Magnetization curves of an Ising model on the 1/5-depleted square lattice, with J₁, J₁′, J₂, J₂′ and J₃′

The infinite 1/5-depleted square lattice consists of the integer points (x, y) with x + 2y not divisible by 5, with metric R² = x² + y². Each site has a spin σ = ±1, and H = Σ J σᵢσⱼ, counting each pair once, with couplings labelled by symmetry class.

class | R² | example | pairs per site
1 | 1 | (1,0) to (2,0) | 1
1′ | 1 | (0,1) to (1,1) | 1/2
2 | 2 | (1,0) to (0,1), ends share no class-1 neighbours | 1
2′ | 2 | (1,0) to (2,1), ends share 2 class-1 neighbours | 1/2
3′ | 4 | (−1,0) to (1,0), no site at its midpoint | 1/2

Bound the least energy per site E₀ at each magnetization M from 0 to 1, for (J₁, J₁′, J₂, J₂′, J₃′) = (8, 9, 5, 1, 1), (10, 3, 5, −5, 7), (20, 19, 5, 12, 7), (3, 2, 1, 2, 1) and (20, 17, 7, −9, 3).

With spatial averages M = ⟨σ⟩ and C = ⟨σᵢσⱼ⟩, the energy per site is E = J₁C₁ + (1/2)J₁′C₁′ + J₂C₂ + (1/2)J₂′C₂′ + (1/2)J₃′C₃′. An inequality that holds in every state of a small cluster can be averaged over all the cluster's symmetry images. That makes it a linear constraint on these moments in any configuration, periodic or not. Below, a, b, c, … are the values on a cluster's sites, in order, and brackets give the classes of their pairs. Coexisting domains of two structures attain the chord between their points (M, E). Kanamori's method proves a chord to be E₀ by writing E minus the chord as a sum of nonnegative terms.

For (8, 9, 5, 1, 1), E = 8C₁ + (9/2)C₁′ + 5C₂ + (1/2)C₂′ + (1/2)C₃′. A search of periodic cells suggests these structures, with moments (M, C₁, C₁′, C₂, C₂′, C₃′):
I: σ = −1 only where 2x − y ≡ 1, 4, 7, 8 mod 10 (8-site cell); (0, −1, 0, 0, 1, −1); E = −8
II: σ = −1 only where 2x − y ≡ 1, 4, 8 mod 10 (8-site cell); (1/4, −1/2, −1/2, 0, 1/2, −1/2); E = −25/4
III: σ = −1 only where 2x − y ≡ 1, 4, 8, 12 mod 15 (12-site cell); (1/3, −1/3, −1/3, −1/3, 1/3, 1/3); E = −11/2
IV: σ = −1 only where 2x − y ≡ 3 mod 5 (4-site cell); (1/2, 0, 0, 0, 0, 0); E = 0
V: σ = +1 everywhere; (1, 1, 1, 1, 1, 1); E = 37/2

On the pair a (−1,0), b (1,0) [in class 3′], L₁ = ⟨(1−a)(1−b)⟩ = 1 − 2M + C₃′ ≥ 0.
On (1,0), (2,0) [in class 1], L₂ = ⟨(1−a)(1−b)⟩ = 1 − 2M + C₁ ≥ 0.
On the right triangle a (1,0), b (0,1), c (1,1) [ac in class 1; bc in 1′; ab in 2], ⟨(a+b+c)²⟩ = 3 + 2C₁ + 2C₁′ + 2C₂ ≥ 1, as the sum is odd, so L₃ = 1 + C₁ + C₁′ + C₂ ≥ 0.
On the square a (0,−1), b (−1,0), c (1,0), d (0,1) [ab, ac, bd, cd in 2; ad, bc in 3′], ⟨(a+b+c+d−1)²⟩ = 5 − 8M + 8C₂ + 4C₃′ ≥ 1, so L₄ = 1 − 2M + 2C₂ + C₃′ ≥ 0.
On the square a (1,0), b (2,0), c (1,1), d (2,1) [ab, ac, bd, cd in 1; ad, bc in 2′], ⟨(a+b+c+d−1)²⟩ = 5 − 8M + 8C₁ + 4C₂′ ≥ 1, so L₅ = 1 − 2M + 2C₁ + C₂′ ≥ 0.
Chord I–II is exact, as E − (7M − 8) = (1/4)L₁ + (5/2)L₂ + (9/2)L₃ + (1/4)L₄ + (1/2)L₅ ≥ 0.
On (0,1), (1,1) [in class 1′], L₆ = ⟨(1−a)(1−b)⟩ = 1 − 2M + C₁′ ≥ 0.
Chord II–III is exact, as E − (9M − 17/2) = 3L₂ + 4L₃ + (1/2)L₄ + (1/2)L₅ + (1/2)L₆ ≥ 0.
On (1,0), (0,1) [in class 2], L₇ = ⟨(1−a)(1−b)⟩ = 1 − 2M + C₂ ≥ 0.
Chord III–IV is exact, as E − (33M − 33/2) = 7L₂ + (1/2)L₄ + (1/2)L₅ + (9/2)L₆ + 4L₇ ≥ 0.
On (1,0), (2,1) [in class 2′], L₈ = ⟨(1−a)(1−b)⟩ = 1 − 2M + C₂′ ≥ 0.
Chord IV–V is exact, as E − (37M − 37/2) = (1/2)L₁ + 8L₂ + (9/2)L₆ + 5L₇ + (1/2)L₈ ≥ 0.

So in a field, with energy E − hM, M = 0 for 0 < h < 7, M = 1/4 for 7 < h < 9, M = 1/3 for 9 < h < 33, M = 1/2 for 33 < h < 37 and M = 1 for h > 37. A linear program at fixed M also bounds E₀, starting from the range that the one-site moment leaves each term alone (Fréchet's inequalities). The table gives its bound at the M of I, II, III and IV as larger clusters are admitted, and the worst gap there, relative to the 8 by which I beats a random arrangement with the same M, which has E = 0.

M | 0 | 1/4 | 1/3 | 1/2 | gap
each term alone (Fréchet) | −37/2 | −37/4 | −37/6 | 0 | 131%
plus L on ≤ 3 sites | −19/2 | −7 | −37/6 | 0 | 19%
plus L on ≤ 4 sites | −8 | −25/4 | −11/2 | 0 | 0

For (10, 3, 5, −5, 7), E = 10C₁ + (3/2)C₁′ + 5C₂ − (5/2)C₂′ + (7/2)C₃′. The candidates are:
I: M = 0, E = −16
VI: σ = −1 only at (1,0), (3,0), (0,1), (2,1), (1,3), (0,4), with periods (4,−2), (2,4) (16-site cell); (1/4, −1/2, −1/2, 0, 1, −1/2); E = −10
VII: σ = −1 only where 2x − y ≡ 1, 4 mod 10 (8-site cell); (1/2, 0, 0, 0, 1, 0); E = −5/2
V: M = 1, E = 35/2

Chord I–VI is exact, as E − (24M − 16) = (7/4)L₁ + (17/2)L₂ + (3/2)L₃ + (7/4)L₄ + (5/2)(1 − C₂′) ≥ 0.
Chord VI–VII is exact, as E − (30M − 35/2) = L₁ + 10L₂ + (5/2)L₄ + (3/2)L₆ + (5/2)(1 − C₂′) ≥ 0.
Chord VII–V is exact, as E − (40M − 45/2) = (7/2)L₁ + 10L₂ + (3/2)L₆ + 5L₇ + (5/2)(1 − C₂′) ≥ 0.
So M = 0 for 0 < h < 24, M = 1/4 for 24 < h < 30, M = 1/2 for 30 < h < 40 and M = 1 for h > 40. At M = 0 the linear program's bound, with Fréchet's inequalities always kept, drops from −16 to −35/2 without L₃ and −39/2 without L₄. No other single L matters there.

For (20, 19, 5, 12, 7), E = 20C₁ + (19/2)C₁′ + 5C₂ + 6C₂′ + (7/2)C₃′. The candidates are:
VIII: σ = −1 only where 2x − y ≡ 1, 3 mod 5 (4-site cell); (0, 0, −1, 0, −1, −1); E = −19
IX: σ = −1 only at (0,−2), (2,−2), (−1,−1), (3,−1), (−2,0), (1,0), (4,0), (−3,1), (0,1), (2,1), (−1,2), (3,2), (0,3), (2,3), (1,4), (0,6), with periods (5,5), (5,−5) (40-site cell); (1/5, −3/5, −3/5, 1/5, 3/5, −3/5); E = −76/5
II: M = 1/4, E = −27/2
IV: M = 1/2, E = 0
V: M = 1, E = 44

On (−1,0), (1,0), (0,1) [ac, bc in 2; ab in 3′], (a+b−c)² ≥ 1 gives L₉ = 1 − 2C₂ + C₃′ ≥ 0.
Chord VIII–IX is exact, as E − (19M − 19) = 2L₁ + 8L₃ + 6L₅ + (3/2)L₆ + (3/2)L₉ ≥ 0.
Chord IX–II is exact, as E − (34M − 22) = (7/2)L₁ + 3L₂ + 5L₃ + 6L₅ + (9/2)L₆ ≥ 0.
Chord II–IV is exact, as E − (54M − 27) = L₁ + 8L₂ + (5/2)L₄ + 6L₅ + (19/2)L₆ ≥ 0.
Chord IV–V is exact, as E − (88M − 44) = (7/2)L₁ + 20L₂ + (19/2)L₆ + 5L₇ + 6L₈ ≥ 0.
So M = 0 for 0 < h < 19, M = 1/5 for 19 < h < 34, M = 1/4 for 34 < h < 54, M = 1/2 for 54 < h < 88 and M = 1 for h > 88. At M = 0 the linear program's bound drops from −19 to −27 without L₃, −59/2 without L₅ and −22 without L₉. No other single L matters there.

For (3, 2, 1, 2, 1), E = 3C₁ + C₁′ + C₂ + C₂′ + (1/2)C₃′. The candidates are:
VIII: M = 0, E = −5/2
II: M = 1/4, E = −7/4
IV: M = 1/2, E = 0
V: M = 1, E = 13/2

Chord VIII–II is exact, as E − (3M − 5/2) = (1/2)L₁ + L₃ + L₅ ≥ 0.
Chord II–IV is exact, as E − (7M − 7/2) = L₂ + (1/2)L₄ + L₅ + L₆ ≥ 0.
Chord IV–V is exact, as E − (13M − 13/2) = (1/2)L₁ + 3L₂ + L₆ + L₇ + L₈ ≥ 0.
So M = 0 for 0 < h < 3, M = 1/4 for 3 < h < 7, M = 1/2 for 7 < h < 13 and M = 1 for h > 13. At M = 0 the linear program's bound drops from −5/2 to −7/2 without L₃ and −9/2 without L₅. No other single L matters there.

For (20, 17, 7, −9, 3), E = 20C₁ + (17/2)C₁′ + 7C₂ − (9/2)C₂′ + (3/2)C₃′. The candidates are:
I: M = 0, E = −26
X: σ = −1 only where 4x + 3y ≡ 1, 2, 3, 12, 13, 14, 19, 21 mod 25 (20-site cell); (1/5, −3/5, −3/5, 1/5, 1, −3/5); E = −211/10
VI: M = 1/4, E = −39/2
VII: M = 1/2, E = −9/2
V: M = 1, E = 65/2

Chord I–X is exact, as E − ((49/2)M − 26) = (3/4)L₁ + (23/2)L₂ + (17/2)L₃ + (3/4)L₉ + (9/2)(1 − C₂′) ≥ 0.
Chord X–VI is exact, as E − (32M − 55/2) = (3/2)L₁ + 13L₂ + 7L₃ + (3/2)L₆ + (9/2)(1 − C₂′) ≥ 0.
On a (0,−1), b (1,−1), c (−1,0), d (1,0), e (2,0), f (0,1), g (1,1), add these lines, whose means follow the arrows:
  c − 2(a + f) − 3(b + d + g) → −12M
  2dg + ab → 3C₁
  2bd + fg → 3C₁′
  2be + ad + df → 4C₂
  −2eg → −2C₂′
  af − cd → 0, in class 3′
  bf − cg → 0, in a further class 4, with R² = 5
  ag − bc → 0, in a further class 4′, with R² = 5
Over 2⁷ states the least sum is −8, so L₁₀ = 8 − 12M + 3C₁ + 3C₁′ + 4C₂ − 2C₂′ ≥ 0.
Chord VI–VII is exact, as E − (60M − 69/2) = 17L₂ + (3/2)L₄ + (11/2)L₆ + L₁₀ + (5/2)(1 − C₂′) ≥ 0.
Chord VII–V is exact, as E − (74M − 83/2) = (3/2)L₁ + 20L₂ + (17/2)L₆ + 7L₇ + (9/2)(1 − C₂′) ≥ 0.
So M = 0 for 0 < h < 49/2, M = 1/5 for 49/2 < h < 32, M = 1/4 for 32 < h < 60, M = 1/2 for 60 < h < 74 and M = 1 for h > 74. At M = 0 the linear program's bound drops from −26 to −69/2 without L₃ and −55/2 without L₉. No other single L matters there.

The searches whose results were kept took 0.1 s, with candidate clusters and inequalities already listed.